One electron on the bare nuclei of C₂HFO₃ (SMILES O=C(O)C(=O)F)

The 7 nuclei of C₂HFO₃ are fixed by this idealized Z-matrix, in bohr and degrees:
O1
C2 O1 2.3
O3 C2 2.55 O1 122
C4 C2 2.9 O1 124 O3 180
O5 C4 2.3 C2 124 O1 180
F6 C4 2.55 C2 118 O1 0
H7 O3 1.85 C2 105 O1 0
One nonrelativistic electron in ℝ³ has H = −½Δ − Σ Zᵢ/rᵢ in atomic units. We enclose the deepest levels of this ion, C₂HFO₃⁴⁵⁺.

Bounds are rounded outwards (lower ones down, upper ones up). Percentages come from the printed numbers.

Near a nucleus Z, the other 6 attract by Φ + U₁ + U₂ + …, where the multipole Uₗ has the angular mean square (Mₗrˡ)²/(2l+1), so M₁ is the field. Its 1s level should be near e = −Z²/2 − Φ. Distances are shown rounded, but all sums use them unrounded.
O1: Φ = 6/2.3 + 8/4.24 + 6/4.60 + 8/6.67 + 9/5.39 + 1/4.25 ≈ 8.901, so e ≈ −40.901. The fields, 1.1 from C2, 0.44 from O3, 0.31 from F6, 0.28 from C4 and 2 more, combine to M₁ = 2.12; M₂ = 0.614 and M₃ = 0.224.
C2: Φ = 8/2.3 + 8/2.55 + 6/2.9 + 8/4.60 + 9/4.68 + 1/3.52 ≈ 12.633, so e ≈ −30.633. The fields, 1.5 from O1, 1.2 from O3, 0.71 from C4, 0.41 from F6 and 2 more, combine to M₁ = 0.125; M₂ = 0.833 and M₃ = 0.454.
O3: Φ = 8/4.24 + 6/2.55 + 6/4.57 + 8/5.24 + 9/6.88 + 1/1.85 ≈ 8.925, so e ≈ −40.925. The fields, 0.92 from C2, 0.44 from O1, 0.29 from H7, 0.29 from O5 and 2 more, combine to M₁ = 1.79; M₂ = 0.473 and M₃ = 0.192.
C4: Φ = 8/4.60 + 6/2.9 + 8/4.57 + 8/2.3 + 9/2.55 + 1/6.11 ≈ 12.728, so e ≈ −30.728. The fields, 1.5 from O5, 1.4 from F6, 0.71 from C2, 0.38 from O3 and 2 more, combine to M₁ = 0.115; M₂ = 0.837 and M₃ = 0.473.
O5: Φ = 8/6.67 + 6/4.60 + 8/5.24 + 6/2.3 + 9/4.16 + 1/7.05 ≈ 8.945, so e ≈ −40.945. The fields, 1.1 from C4, 0.52 from F6, 0.29 from O3, 0.28 from C2 and 2 more, combine to M₁ = 2.14; M₂ = 0.620 and M₃ = 0.225.
F6: Φ = 8/5.39 + 6/4.68 + 8/6.88 + 6/2.55 + 8/4.16 + 1/8.18 ≈ 8.328, so e ≈ −48.828. The fields, 0.92 from C4, 0.46 from O5, 0.27 from O1, 0.27 from C2 and 2 more, combine to M₁ = 1.89; M₂ = 0.488 and M₃ = 0.155.

Cutting space into disjoint balls and their exterior, with Neumann conditions, lowers every level. For a nucleus alone in a ball of radius d, the slopes of hydrogen's regular s and p solutions at Zd give floors, in units of Z²: F (d = 1.1) has its first two levels above −0.501×81 and −0.142×81; O (d = 0.7) has its first two levels above −0.503×64 and −0.181×64; C (d = 0.8) has its first two levels above −0.509×36 and −0.193×36; H (d = 0.5) has no level under −3.056. In C4's ball the others attract by at most Σ Z/(distance − 0.8) ≈ 8/3.80 + 6/2.1 + 8/3.77 + 8/1.5 + 9/1.75 + 1/5.31, which rounds up to 17.8. The exterior's potential is harmonic, so it is lowest on some ball's surface. For each ball, here are that attraction, the floors under its first two levels, and the floor under the potential on its surface.
ball | others | first | second | surface
O1 | 11.1 | −43.3 | −22.7 | −22.6
C2 | 17.6 | −36.0 | −24.6 | −25.1
O3, O5 | 11.2 | −43.4 | −22.8 | −22.7
C4 | 17.8 | −36.2 | −24.8 | −25.3
F6 | 11.9 | −52.5 | −23.5 | −20.1
H7 | 13.6 | −16.7 | – | −15.6
So at most 6 levels lie under ρ = −25.3, set by C4's surface, and the ground energy is at least −52.5, against −1058 for the united atom.

With that count, Temple's lower bound lies about σ²/(−25.3 − e) under the energy of a trial function with variance σ². A plain 1s has σ² ≈ M₁²/Z² + 9M₂²/2Z⁴ + 45M₃²/Z⁶. The factor 1 + Σ Uₗ(1/(lZ²) + r/((l+1)Z)), over l ≤ L, cancels those multipoles and gains about 9M₁²/4Z⁴ + 15M₂²/2Z⁶ + 525M₃²/8Z⁸.
O1: σ² ≈ 2.12²/64 + 0.614²/910 + 0.224²/5825 ≈ 0.071, and with every remainder bounded it is at most 0.071, costing 0.071/15.6 = 0.0046. Polarizing gains 0.0025 + 1.1×10⁻⁵ + 2.0×10⁻⁷, and leaves σ² ≤ 0.00066, 6.3×10⁻⁵, 5.0×10⁻⁵ for L = 1, 2, 3.
C2: σ² ≈ 0.125²/36 + 0.833²/288 + 0.454²/1037 ≈ 0.0030, and with every remainder bounded it is at most 0.0032, costing 0.0032/5.33 = 0.00060. Polarizing gains 2.7×10⁻⁵ + 0.00011 + 8.1×10⁻⁶, and leaves σ² ≤ 0.0028, 0.00027, 2.9×10⁻⁵ for L = 1, 2, 3.
O3: σ² ≈ 1.79²/64 + 0.473²/910 + 0.192²/5825 ≈ 0.050, and with every remainder bounded it is at most 0.051, costing 0.051/15.6 = 0.0033. Polarizing gains 0.0018 + 6.4×10⁻⁶ + 1.4×10⁻⁷, and leaves σ² ≤ 0.00037, 3.4×10⁻⁵, 2.6×10⁻⁵ for L = 1, 2, 3.
C4: σ² ≈ 0.115²/36 + 0.837²/288 + 0.473²/1037 ≈ 0.0030, and with every remainder bounded it is at most 0.0032, costing 0.0032/5.43 = 0.00059. Polarizing gains 2.3×10⁻⁵ + 0.00011 + 8.7×10⁻⁶, and leaves σ² ≤ 0.0029, 0.00029, 3.1×10⁻⁵ for L = 1, 2, 3.
O5: σ² ≈ 2.14²/64 + 0.620²/910 + 0.225²/5825 ≈ 0.072, and with every remainder bounded it is at most 0.073, costing 0.073/15.6 = 0.0047. Polarizing gains 0.0025 + 1.1×10⁻⁵ + 2.0×10⁻⁷, and leaves σ² ≤ 0.00067, 6.5×10⁻⁵, 5.2×10⁻⁵ for L = 1, 2, 3.
F6: σ² ≈ 1.89²/81 + 0.488²/1458 + 0.155²/11810 ≈ 0.044, and with every remainder bounded it is at most 0.045, costing 0.045/23.5 = 0.0019. Polarizing gains 0.0012 + 3.4×10⁻⁶ + 3.7×10⁻⁸, and leaves σ² ≤ 0.00024, 1.5×10⁻⁵, 1.2×10⁻⁵ for L = 1, 2, 3.

Lehmann's method treats the 6 functions together: if (H−λ)(H−ρ) is negative on the span of m of them, m levels lie between λ and ρ. Terms between sites are bounded by Cauchy–Schwarz. This and Ritz's upper bounds take 0.6 s of interval arithmetic. The table has each level's enclosure without polarization, its widths before rounding as L grows, and the best enclosure.
level | near | L=0 | widths at L=1, 2, 3 | best | width/Φ
1 | F6 | [−48.8297, −48.8277] | 1×10⁻⁵, 5×10⁻⁷, 4×10⁻⁷ | [−48.8289481, −48.8289475] | 7×10⁻⁶%
2 | O5 | [−40.9494, −40.9447] | 4×10⁻⁵, 4×10⁻⁶, 3×10⁻⁶ | [−40.947257, −40.947253] | 4×10⁻⁵%
3 | O3 | [−40.9281, −40.9247] | 2×10⁻⁵, 2×10⁻⁶, 1×10⁻⁶ | [−40.926540, −40.926537] | 3×10⁻⁵%
4 | O1 | [−40.9059, −40.9012] | 4×10⁻⁵, 4×10⁻⁶, 3×10⁻⁶ | [−40.903797, −40.903794] | 3×10⁻⁵%
5 | C4 | [−30.72865, −30.72805] | 0.0005, 6×10⁻⁵, 2×10⁻⁵ | [−30.72822, −30.72820] | 0.0002%
6 | C2 | [−30.63371, −30.63310] | 0.0005, 6×10⁻⁵, 1×10⁻⁵ | [−30.63326, −30.63324] | 0.0002%

The O levels spread over at least 0.0434, from O5 up to O1. The C levels spread over at least 0.0949, from C4 up to C2. To more digits O5's e is in [−40.9447073, −40.9447072], so level 2 lies between 0.00254 and 0.00255 below it. The balls' −52.5 was 7.5% too low.